Pairing of 16 active electrons in shells of a cubic grain: quasi-spin bounds

Above seven frozen levels, the model keeps four levels at ε = 0, 1, 3, 4 (in model units), with room for Ω = 3, 3, 6, 3 time-reversed pairs. All 16 electrons are paired (seniority 0). With p_j pairs in level j, and S₊ = Σ S_j₊ creating a pair in any state,
H = 2 p₂ + 6 p₃ + 8 p₄ − G S₊S₋, G = 1.5.
Bound the lowest energy E in this sector.

Bounds are rounded outwards (lower ones down, upper ones up), and the terms that go into them to the safe side. Gaps come from the printed numbers, unless stated otherwise.

The levels are quasi-spins 3/2, 3/2, 3, 3/2, with S_j₊S_j₋ = p_j(Ω_j − p_j + 1). The Fermi sea p = (3, 3, 2, 0) gives E ≤ 18 − 1.5·(3·1 + 3·1 + 2·5) = −6. The total quasi-spin is ≤ 15/2, so its Casimir gives S₊S₋ ≤ 8·8 = 64 and E ≥ 18 − 1.5·64 = −78. The state φ that attains 64 fills each level to 8/15, and has energy (8/15)·66 − 96 ≤ −60.8.

Cauchy–Schwarz. Here the hole ordering S₊S₋ = S₋S₊ + 1 does better. With weights w = 0.19, 0.19, 0.4, 0.22 of sum 1, S₋S₊ ≤ Σ S_j₋S_j₊/w_j, so H ≥ Σ f_j(p_j) − 1.5 with convex f_j:
f₁ = −(1.5/0.19)(p + 1)(3 − p), increments −7.9, 7.9, 23.7
f₂ = 2 p − (1.5/0.19)(p + 1)(3 − p), increments −5.9, 9.9, 25.7
f₃ = 6 p − (1.5/0.4)(p + 1)(6 − p), increments −9.0, −1.5, 6.0, 13.5, 21.0, 28.5
f₄ = 8 p − (1.5/0.22)(p + 1)(3 − p), increments 1.2, 14.8, 28.5
The 8 smallest increments end at 9.9 (next: 13.5) and give p = (2, 2, 3, 1), so E ≥ −23.69 − 19.69 − 27 − 19.28 − 1.5 ≥ −91.2.

Schur complement. The state φ draws 8 of 15 places without replacement, so its energy variance is (8·7/14)·[420/15 − (66/15)²] ≤ 34.56. Orthogonal to φ the quasi-spin is ≤ 13/2, so S₊S₋ ≤ 7·7 and H ≥ 18 − 1.5·49 = −55.5. The lower root of (−60.8 − E)(−55.5 − E) = 34.56 gives E ≥ −64.60.

Barta. No off-diagonal element of H is positive, so E is at least the least local energy Hψ/ψ of any ψ > 0. With the amplitude Π x_j^p_j on each placement of the 8 pairs, Hψ/ψ = Σ 2ε_j p_j − G[8 + (Σ p_j/x_j)(Σ (Ω_j − p_j) x_j)]. For x = 1, 0.934, 0.781, 0.709, the five lowest of the 59 fillings p and the highest are
(3, 3, 2, 0): 18 − 1.5·(8 + 8.7729·5.251) ≥ −63.10
(3, 3, 0, 2): 22 − 1.5·(8 + 9.033·5.395) ≥ −63.10
(3, 3, 1, 1): 20 − 1.5·(8 + 8.903·5.323) ≥ −63.09
(3, 0, 2, 3): 36 − 1.5·(8 + 9.793·5.926) ≥ −63.05
(3, 2, 0, 3): 28 − 1.5·(8 + 9.373·5.62) ≥ −63.02
(0, 3, 5, 0): 36 − 1.5·(8 + 9.61405·5.908) ≥ −61.20
So E ≥ −63.10.

Two-level pieces. Write H as a sum of three pieces, each with one step of the spectrum and a share of G, so that E is at least the sum of their minima. With q pairs above level k, a piece is tridiagonal in q, for two quasi-spins that Perron–Frobenius makes maximal.
k | piece | quasi-spins | q | lowest ≥
1 | 2 q − 0.33 S₊S₋ | 3/2, 6 | 5 to 8 | −8.819
2 | 4 q − 0.825 S₊S₋ | 3, 9/2 | 2 to 8 | −34.834
3 | 2 q − 0.345 S₊S₋ | 6, 3/2 | 0 to 3 | −19.375
Piece 1 has diagonal (−4.19, −3.18, −0.85, 2.8) and off-diagonal −0.33·(√126, √168, √120). Shifted by 8.819, its pivots are 4.63, 2.67, 1.13, 0.045 > 0.
Piece 2 has diagonal (−10.15, −13.575, −13.7, −10.525, −4.05, 5.725, 18.8) and off-diagonal −0.825·(√126, √240, √300, √288, √210, √96). Shifted by 34.834, its pivots are 24.7, 17.8, 11.9, 7.22, 3.64, 1.27, 2.2 > 0.
Piece 3 has diagonal (−13.8, −13.525, −11.87, −8.835) and off-diagonal −0.345·(√120, √168, √126). Shifted by 19.375, its pivots are 5.58, 3.29, 1.42, 0.0044 > 0.
Summing all three, E ≥ −63.03.

The projected BCS state (S₁₊ + 0.92 S₂₊ + 0.77 S₃₊ + 0.7 S₄₊)⁸|0⟩/8! has a squared norm of about 338, the t⁸ coefficient of (1 + t)³ (1 + 0.8464 t)³ (1 + 0.5929 t)⁶ (1 + 0.49 t)³. It has ⟨p⟩ ≈ 1.90, 1.78, 2.98, 1.34 and, from unrounded values, Σ 2ε_j⟨p_j⟩ ≤ 32.1668 and ⟨S₊S₋⟩ ≥ 62.9946, so E ≤ 32.1668 − 1.5·62.9946 ≤ −62.325. Barta's least and greatest local energies Hψ/ψ for a converged ψ > 0 (59 components, 8 ms) give −62.327 ≤ E ≤ −62.326, with ⟨p⟩ ≈ 1.91, 1.77, 2.98, 1.34. That upper bound is a gain of 56.326 on the sea, of which this projected state misses 0.0018%.

The column G = 1.5 gives the gap from each lower bound above to −62.326, as a share of that gain. The other two use their own gains, and retuned, unrounded bounds.
method | G = 0.375 | G = 1.5 | G = 6 | time
Casimir | 174% | 28% | 6.2% | <1 ms
Cauchy–Schwarz | 88% | 51% | 39% | 30 ms
Schur | 126% | 4.0% | 0.032% | <1 ms
Barta | 24% | 1.4% | 0.074% | 20 ms
two-level pieces | 28% | 1.2% | 0.066% | 20 ms